Order of two Bloch levels at Γ in a base-centred orthorhombic lattice with space group Cmcm

A particle in the infinite continuum has H = −∇² + V, with

V = 1.5 C₁ + 0.6 C₂ − 0.8 C₃
C₁ = cos x cos y
C₂ = cos 2y
C₃ = sin 2y sin z

The coordinates are the phases bᵢ·r of the conventional cell's reciprocal basis, so ∇² = ∂x² + 0.75∂y² + 1.25∂z², with energies in units of ħ²b₁²/2m. Reciprocal vectors G = (h, j, l) have integer entries with h + j even, and |G|² = h² + 0.75j² + 1.25l².

At Bloch vector k = (0, 0, 0), sector A is even under (x, y, z) → (−x, y, z), and odd under (x, −y, z + π) and (x, y, −z + π). Sector B is even under (−x, y, z) and (x, y, −z + π), and odd under (x, −y, −z). Bound their lowest levels, E_A and E_B, and Δ = E_B − E_A.

Bounds are rounded outwards (lower ones down, upper ones up). Percentages, and bounds on Δ for this V, come from the printed numbers.

Term by term V ≥ −(1.5×1 + 0.6×1 + 0.8×1) = −2.9, and subdividing the cell proves V ≥ v = −1.87.

Sector A has symmetrized waves of kinetic energy 1.25, 3, 4.25, …, of which nine are needed.

function | kinetic energy t | mean square
f₁ = cos z | 1.25 | 1/2
f₂ = cos x cos y cos z | 3 | 1/8
f₃ = cos 2y cos z | 4.25 | 1/4
f₄ = cos 2x cos z | 5.25 | 1/4
f₅ = cos x sin y sin 2z | 6.75 | 1/8
f₆ = sin 2y sin 2z | 8 | 1/4
f₇ = cos 2x cos 2y cos z | 8.25 | 1/8
f₈ = cos x cos 3y cos z | 9 | 1/8
f₉ = cos x sin 3y sin 2z | 12.75 | 1/8

C₁f₁ = f₂
C₂f₁ = f₃
C₃f₁ = (1/2) f₆
Vf₁ = 1.5 f₂ + 0.6 f₃ − 0.4 f₆
C₁f₂ = (1/4) f₁ + (1/4) f₃ + (1/4) f₄ + (1/4) f₇
C₂f₂ = (1/2) f₂ + (1/2) f₈
C₃f₂ = (1/4) f₅ + (1/4) f₉
Vf₂ = 0.375 f₁ + 0.3 f₂ + 0.375 f₃ + 0.375 f₄ − 0.2 f₅ + 0.375 f₇ + 0.3 f₈ − 0.2 f₉

So f₁ has energy θ = 1.25, and squared couplings (after normalization) w₂ = 1.5²/4 = 0.5625, w₃ = 0.6²/2 = 0.18 and w₆ = 0.4²/2 = 0.08. Orthogonal to f₁ and f₂, H ≥ t + v ≥ 4.25 − 1.87 = 2.38. So E = 0.933 is a lower bound if the Schur complement of H − E on f₁ and f₂ is nonnegative. Each other function lowers that by at most the product of its couplings over t + v − E, which leaves 1/2 × [[a, b], [b, c]], with
a = 0.317 − 0.18/1.447 − 0.08/5.197 ≥ 0.1772
c = 0.59175 − 0.0703125/1.447 − 0.0703125/2.447 − 0.01/3.947 − (9/256)/5.447 − 0.0225/6.197 − 0.01/9.947 ≥ 0.5007
|b| = |0.375 − 0.1125/1.447| ≤ 0.2973
As a > 0 and ac ≥ b², E_A ≥ 0.933. From above, f₁ + u f₂ has energy (1.25 + 0.75 u + 0.825 u²)/(1 + 0.25 u²), and u = −0.65 gives E_A ≤ 1.005.

Sector B starts at t = 1.25, 1.75, 3, …, of which twelve are needed.

function | t | mean square
g₁ = sin z | 1.25 | 1/2
g₂ = cos x sin y | 1.75 | 1/4
g₃ = cos x cos y sin z | 3 | 1/8
g₄ = sin 2y | 3 | 1/2
g₅ = cos 2y sin z | 4.25 | 1/4
g₆ = cos 2x sin z | 5.25 | 1/4
g₇ = cos x sin y cos 2z | 6.75 | 1/8
g₈ = cos x sin 3y | 7.75 | 1/4
g₉ = sin 2y cos 2z | 8 | 1/4
g₁₀ = cos 2x cos 2y sin z | 8.25 | 1/8
g₁₁ = cos x cos 3y sin z | 9 | 1/8
g₁₂ = cos x sin 3y cos 2z | 12.75 | 1/8

C₁g₁ = g₃
C₂g₁ = g₅
C₃g₁ = (1/2) g₄ − (1/2) g₉
Vg₁ = 1.5 g₃ − 0.4 g₄ + 0.6 g₅ + 0.4 g₉
C₁g₃ = (1/4) g₁ + (1/4) g₅ + (1/4) g₆ + (1/4) g₁₀
C₂g₃ = (1/2) g₃ + (1/2) g₁₁
C₃g₃ = (1/4) g₂ − (1/4) g₇ + (1/4) g₈ − (1/4) g₁₂
Vg₃ = 0.375 g₁ − 0.2 g₂ + 0.3 g₃ + 0.375 g₅ + 0.375 g₆ + 0.2 g₇ − 0.2 g₈ + 0.375 g₁₀ + 0.3 g₁₁ + 0.2 g₁₂

Here θ = 1.25, and w₃ = 1.5²/4 = 0.5625, w₄ = 0.4² = 0.16, w₅ = 0.6²/2 = 0.18 and w₉ = 0.4²/2 = 0.08. Keeping g₁ and g₃, with E = −0.15 below 1.75 − 1.87:
a = 1.4 − 0.16/1.28 − 0.18/2.53 − 0.08/6.28 ≥ 1.191
c = 0.8625 − 0.02/0.03 − 0.0703125/2.53 − 0.0703125/3.53 − 0.01/5.03 − 0.02/6.03 − (9/256)/6.53 − 0.0225/7.28 − 0.01/11.03 ≥ 0.133
|b| = |0.375 − 0.1125/2.53| ≤ 0.331
As a > 0 and ac ≥ b², E_B ≥ −0.15. From above, g₁ + u g₃ has energy (1.25 + 0.75 u + 0.825 u²)/(1 + 0.25 u²), and u = −0.65 gives E_B ≤ 1.01.

So far −1.155 ≤ Δ ≤ 0.077, which leaves the order open. Now let P project on a sector's n functions of least kinetic energy, listed above or not. Ritz's upper bound ignores the rest. Schur's lower bound keeps the couplings to them, but lowers V to −1.87 among them. Aronszajn's lowers W = V + 1.87 ≥ 0 to WP(PWP)⁻¹PW, and also bounds the second level, which Temple's inequality needs.

sector | n | Ritz (upper) | Schur | Aronszajn | Temple | (upper − best lower)/splitting | time
A | 1 | 1.25 | 0.38 | 0.55 | −0.16 | 486% | 5 ms
A | 3 | 0.987 | 0.955 | 0.957 | 0.915 | 21% | 4 ms
A | 7 | 0.9681 | 0.9646 | 0.9647 | 0.9565 | 2.4% | 4 ms
A | 16 | 0.965445 | 0.965389 | 0.965390 | 0.965051 | 0.038% | 5 ms
A | 36 | 0.96539554 | 0.96539543 | 0.96539543 | 0.96539417 | 7.6×10⁻⁵% | 7 ms
B | 1 | 1.25 | −0.13 | −0.13 | no bound | 958% | 5 ms
B | 4 | 0.863 | 0.799 | 0.802 | 0.337 | 42% | 5 ms
B | 9 | 0.839 | 0.816 | 0.817 | 0.555 | 15% | 5 ms
B | 20 | 0.821380 | 0.821287 | 0.821289 | 0.818536 | 0.063% | 6 ms
B | 44 | 0.82129807 | 0.82129723 | 0.82129724 | 0.82125340 | 0.00058% | 9 ms

Hence −0.14409830 ≤ Δ ≤ −0.14409736, and B is lower. Among all the levels at this k (uncertified), E_A is band 3 and E_B is band 2.

First-order perturbation theory gives Δ = 0, missing the splitting. Second order gives 1.25 − 0.5625/1.75 − 0.18/3 − 0.08/6.75 ≈ 0.857 for A, which is provably too low, by about 75% of |Δ|. For B it gives 1.25 − 0.7225/1.75 − 0.18/3 − 0.08/6.75 ≈ 0.765, which is provably too low, by about 39% of |Δ|.

By Hellmann–Feynman, ⟨C⟩ is a level's slope in that term's amplitude. Every term has mean 0 in f₁ and g₁. The means in the converged states are uncertified, and the last column is proved.

term | mean in state A | in state B | Δ without the term
C₁ | −0.28 | −0.32 | [−0.0833, −0.0832]
C₂ | −0.06 | −0.10 | [−0.122, −0.121]
C₃ | 0.03 | 0.32 | [−0.000001, 0.000001]